Exactly solvable pieces for the spin-2 Heisenberg model on the stacked star lattice, J = (1/4, 1, 1)

Spins 2 sit on the infinite stacked star lattice (identical layers directly above each other). Its 3D cell has six sites (A1 to A6), and A6(0,−1,0) is A6 shifted by (0,−1,0) cells. Each cell's 15 bonds form three symmetry classes:
class 1, J₁ = 1/4: A1–A2, A1–A3, A2–A3, A4–A5, A4–A6, A5–A6 (in a layer, making triangles)
class 2, J₂ = 1: A1–A6(0,−1,0), A2–A4, A3–A5(−1,0,0) (in a layer, making dimers)
class 3, J₃ = 1: A1–A1(0,0,1), A2–A2(0,0,1), A3–A3(0,0,1), A4–A4(0,0,1), A5–A5(0,0,1), A6–A6(0,0,1) (between layers, making chains)
H = Σ J Sᵢ·Sⱼ counts each bond once, with ħ = 1. Bound the ground-state energy per site, e.

Decimal bounds are rounded outwards (lower ones down, upper ones up). Gaps and percentages come from the printed numbers.

Let cₖ be the mean of ⟨S·S⟩ over class k. The classes have 1, 1/2 and 1 bonds per site, so e = (1/4)c₁ + (1/2)c₂ + c₃. An operator inequality on a small piece, averaged over its symmetry copies, constrains c₁, c₂ and c₃ in any state. Minimizing e under such constraints gives a lower bound. A piece's sites are numbered as listed, and a sum of spins shares its letter with its quantum number.

Single bonds allow −6 ≤ c₁, c₂, c₃ ≤ 4, so e ≥ −21/2, with the optimum c = (−6, −6, −6).

Stars.
(a) On the three-arm star {A1, A1(0,0,1), A1(0,0,−1), A6(0,−1,0)}, K = S₂+S₃+S₄ and T = S₁+K give S₁·K = (1/2)T(T+1) − (1/2)K(K+1) − 3, with minimum −14 at (K, T) = (6, 4) (next −12 at (5, 3), then −10 at (4, 2)). Its bonds 1–4 (class 2) and 1–2, 1–3 (class 3) give c₂ + 2c₃ ≥ −14, which the last optimum's −18 violates.
(b) On the four-arm star {A1, A2, A1(0,0,1), A1(0,0,−1), A6(0,−1,0)}, K = S₂+S₃+S₄+S₅ and T = S₁+K give S₁·K = (1/2)T(T+1) − (1/2)K(K+1) − 3, with minimum −18 at (K, T) = (8, 6) (next −16 at (7, 5), then −14 at (6, 4)). Its bonds 1–2 (class 1), 1–5 (class 2) and 1–3, 1–4 (class 3) give c₁ + c₂ + 2c₃ ≥ −18, which the last optimum's −24 violates.
By (a) and (b), e = (1/4)(c₂ + 2c₃) + (1/4)(c₁ + c₂ + 2c₃) ≥ −7/2 − 9/2 = −8, now at c = (−4, −6, −4).

Simplices.
(c) On the triangle {A1, A2, A3}, T = S₁+S₂+S₃ gives S₁·S₂ + S₁·S₃ + S₂·S₃ = (1/2)T(T+1) − 9, with minimum −9 at T = 0 (next −8 at 1, then −6 at 2). Its three bonds of class 1 give 3c₁ ≥ −9, which the last optimum's −12 violates.
By (a) and (c), e = (1/2)(c₂ + 2c₃) + (1/12)(3c₁) ≥ −7 − 3/4 = −31/4, now at c = (−3, −6, −4).

Complete multipartite pieces.
(d) On the square {A1, A2(0,0,1), A2, A1(0,0,1)} (opposite corners first), K = S₁+S₂, L = S₃+S₄ and T = K+L give K·L = (1/2)T(T+1) − (1/2)L(L+1) − (1/2)K(K+1), with minimum −20 at (K, L, T) = (4, 4, 0) (next −19 at (4, 4, 1)). Its bonds 1–3, 2–4 (class 1) and 1–4, 2–3 (class 3) give 2c₁ + 2c₃ ≥ −20, which the last optimum's −14 satisfies.
They gain nothing, as c = (−3, −6, −4) still satisfies both inequalities kept for these pieces. The other is 2c₂ + 2c₃ ≥ −20, from equal weights on the square {A1, A6(0,−1,1), A1(0,0,1), A6(0,−1,0)} (opposite corners first).

Pieces with weighted inner bonds.
(e) On the 6-site piece {A1, A1(0,0,1), A1(0,0,−1), A6(0,−1,0), A2, A3}, K = S₅+S₆, L = S₂+S₃+S₄+K and T = S₁+L give 3S₁·L + 2S₅·S₆ = (3/2)T(T+1) − (3/2)L(L+1) + K(K+1) − 21, with minimum −60 at (K, L, T) = (2, 8, 6) and (3, 9, 7) (next −58 at (1, 7, 5) and (4, 10, 8)). Its bonds 1–5, 1–6, 5–6 (class 1), 1–4 (class 2) and 1–2, 1–3 (class 3), counted with their weights, give 8c₁ + 3c₂ + 6c₃ ≥ −60, which the last optimum's −66 violates.
By (a) and (e), e = (13/32)(c₂ + 2c₃) + (1/32)(8c₁ + 3c₂ + 6c₃) ≥ −91/16 − 15/8 = −121/16, now at c = (−9/4, −6, −4).

Trial states give upper bounds.
Point the spins in a plane, with A1 at 0°, A2 at 120°, A3 at 240°, A4 at 300°, A5 at 60°, A6 at 180°, and turn them by 0°, 0° and 180° per cell along the three axes. Then c₁ = 4cos 120°, c₂ = 4cos 180° and c₃ = 4cos 180°, so e ≤ −13/2 = −6.5.
Put A3, A4 and A6 down and A1, A2 and A5 up, reversing with each step along the third axis. Then 4 of 6, 3 of 3 and 6 of 6 bonds are antiparallel, so c = (−4/3, −4, −4) and e ≤ −19/3 < −6.3333.
On each antiparallel bond of class 2 or 3, with i up and j down, now apply exp(−2iθ SˣᵢSʸⱼ), and write s = sin θ, u = cos θ. These gates commute, and a partner of spin S shortens a site's mean spin by u^(2S). Summing 2S over a site's partners gives m = 12. With g = uᵐ⁻¹, a gated bond's ⟨S·S⟩ is multiplied by gᵢgⱼ + s(gᵢ + gⱼ), and any other's by u^(2S) for each partner that its ends don't share:
  c₁ = −(4/3)u²⁴
  c₂ = −4u²² − 8su¹¹
  c₃ = −4u²² − 8su¹¹
At s = 0.08, c ≈ (−1.2345, −4.3450, −4.3450) and e ≤ −6.8261.

Each row keeps the pieces above it, except in the last column. Gaps run from the exact fractions above to the −6.8261 of the gated state, relative to its magnitude.
pieces added | inequalities kept for these pieces (the strongest for each left side) | e ≥ | gap | e ≥ from these and single bonds
single bonds | 6 | −10.5000 | 54% | −10.5000
stars | 13 | −8.0000 | 17% | −8.0000
simplices | 1 | −7.7500 | 14% | −9.7500
complete multipartite pieces | 2 | −7.7500 | 14% | −9.0000
pieces with weighted inner bonds | 41 | −7.5625 | 11% | −9.1875
The last column also rests on:
  for simplices, e = (1/2)c₂ + c₃ + (1/12)(3c₁) ≥ −3 − 6 − 3/4 = −39/4
  for complete multipartite pieces, e = (1/4)c₃ + (1/8)(2c₁ + 2c₃) + (1/4)(2c₂ + 2c₃) ≥ −3/2 − 5/2 − 5 = −9
  for pieces with weighted inner bonds, e = (13/32)c₂ + (13/16)c₃ + (1/32)(8c₁ + 3c₂ + 6c₃) ≥ −39/16 − 39/8 − 15/8 = −147/16
Of the inequalities kept in all rows together, 51 aren't printed above, as no bound in the table needs them.

So −7.5625 ≤ e ≤ −6.8261. The gated state leaves slack 0.9650 in (a) and 11.0190 in (e). Multiplied by 13/32 and 1/32, that is 53% and 47% of the gap of 0.7364. With e ≤ −6.8261, single bonds and the lettered inequalities force −2.930 ≤ c₁ ≤ 0.696; c₂ ≤ −0.187; c₃ ≤ −3.093.

Varying J₁ alone needs no new inequality. The bound is then a broken line:
J₁ | optimal c | e ≥
0 to 4/3 | (−9/4, −6, −4) | −7 − (9/4)J₁
4/3 to 2 | (−3, −4, −4) | −6 − 3J₁